Certified correlations of the spin-½ Heisenberg chain with bond pattern J, J, J′, J′

Each cell n ∈ ℤ has spins aₙ, bₙ, cₙ and dₙ of length ½ (ħ = 1), and

H = Σₙ [aₙ·bₙ + bₙ·cₙ + 1.5 (cₙ·dₙ + dₙ·aₙ₊₁)].

Bound the mean of O = aₙ·cₙ, averaged over n, in every ground state, and then other correlations.

Bounds, including those on probabilities, are rounded outwards (lower ones down, upper ones up). Widths and probabilities come from the printed bounds.

The spectrum of O runs from −0.75 to 0.25. A matrix-product state of bond dimension χ = 48 has energy at most U = −2.2286 per cell. A ground state of H is a trial state for H + tΣₙO, so if that operator's energy is at least L(t), then t⟨O⟩ ≥ L(t) − U.

For t = 1, that operator is the sum of the translates of

K = 0.7 a₁·b₁ + 0.3 a₂·b₂ + b₁·c₁ + 1.5 c₁·d₁ + 1.5 d₁·a₂ + a₁·c₁.

The sectors of K begin at −(27 + 3√31)/20 ≈ −2.1852 for total spin 0, −2.175 for 1, −1.156 for 2 and 1.5 for 3. So ⟨O⟩ ≥ (−2.186 + 2.2286)/1 ≥ 0.042.

For t = −2, take

K = 0.2 a₁·b₁ + 0.8 a₂·b₂ + 0.8 b₁·c₁ + 0.2 b₂·c₂ + 1.5 c₁·d₁ + 1.5 d₁·a₂ − a₁·c₁ − a₂·c₂.

The sectors of K begin at −2.7005 for total spin ½, −2.307 for 3/2, −1.531 for 5/2 and 0.75 for 7/2. So ⟨O⟩ ≤ (−2.701 + 2.2286)/(−2) ≤ 0.237.

Averaged over translations, any state's density matrix on the consecutive sites a₁, b₁, c₁, d₁, a₂, b₂, c₂, d₂, a₃, b₃, c₃ (written a₁…c₃) has equal marginals on its first and last seven spins. Minimizing the energy over all such matrices, at round values of t picked with hindsight from the optimization below, gives:

t | L(t) | ⟨O⟩
−5 | −3.339 | ≤ 0.223
−2 | −2.651 | ≤ 0.212
−1 | −2.441 | ≤ 0.213
0.5 | −2.181 | ≥ 0.095
1 | −2.128 | ≥ 0.100
2 | −2.366 | ≥ −0.069

With t optimized for each side, and shown rounded, the interval closes as follows. Each row rests on separate certificates, which are not printed. At infinite t, H drops out, which leaves a bound on O alone, such as an end of its spectrum. Widths are fractions of the operator's spectral range.

best cluster tried of each length, by L(0) | L(0) | best t (lower, upper) | ⟨O⟩ | width | time
a₁…b₂ | −2.339 | 0.88, −∞ | 0.055 to 0.25 | 20% | 0.07 s
a₁…c₂ | −2.292 | 0.947, −3.5 | 0.071 to 0.233 | 16% | 0.1 s
a₁…d₂ | −2.292 | 1.09, −3.4 | 0.083 to 0.232 | 15% | 0.2 s
b₁…b₃ | −2.265 | 0.816, −1.9 | 0.100 to 0.221 | 12% | 0.3 s
a₁…b₃ | −2.264 | 0.84, −2.1 | 0.101 to 0.219 | 12% | 0.7 s
a₁…c₃ | −2.256 | 0.78, −1.49 | 0.103 to 0.210 | 11% | 3 s

Without any U, a₁…c₃ allows −0.75 to 0.25; with U = −1.24999 (χ = 1), −0.544 to 0.25; with U = −2.151 (χ = 2), 0.027 to 0.238; with U = −2.218 (χ = 4), 0.091 to 0.217.

The same method bounds other means. The last two columns, from the density matrix that gives L(0) and from the trial state, are uncertified.

operator | spectral range | proved on a₁…c₃ | width | at L(0) | trial state
aₙ·bₙ | 1 | −0.588 to −0.238 | 35% | −0.424 | −0.402
bₙ·cₙ | 1 | −0.588 to −0.238 | 35% | −0.424 | −0.428
cₙ·dₙ | 1 | −0.603 to −0.316 | 29% | −0.469 | −0.457
dₙ·aₙ₊₁ | 1 | −0.603 to −0.316 | 29% | −0.469 | −0.476
aₙ·cₙ | 1 | 0.103 to 0.210 | 11% | 0.165 | 0.157
bₙ·dₙ | 1 | 0.119 to 0.228 | 11% | 0.186 | 0.182
cₙ·aₙ₊₁ | 1 | 0.160 to 0.240 | 8.0% | 0.209 | 0.206
dₙ·bₙ₊₁ | 1 | 0.119 to 0.228 | 11% | 0.186 | 0.177
aₙ·dₙ | 1 | −0.236 to −0.033 | 20% | −0.132 | −0.115

These averages over n have consequences. The spins cₙ and dₙ are entangled for at least some n, as −0.316 < −0.25, the limit for separable states, and form a singlet with mean probability 56.6 to 85.3%. The spins dₙ and aₙ₊₁ are entangled for at least some n, as −0.316 < −0.25, and form a singlet with mean probability 56.6 to 85.3%.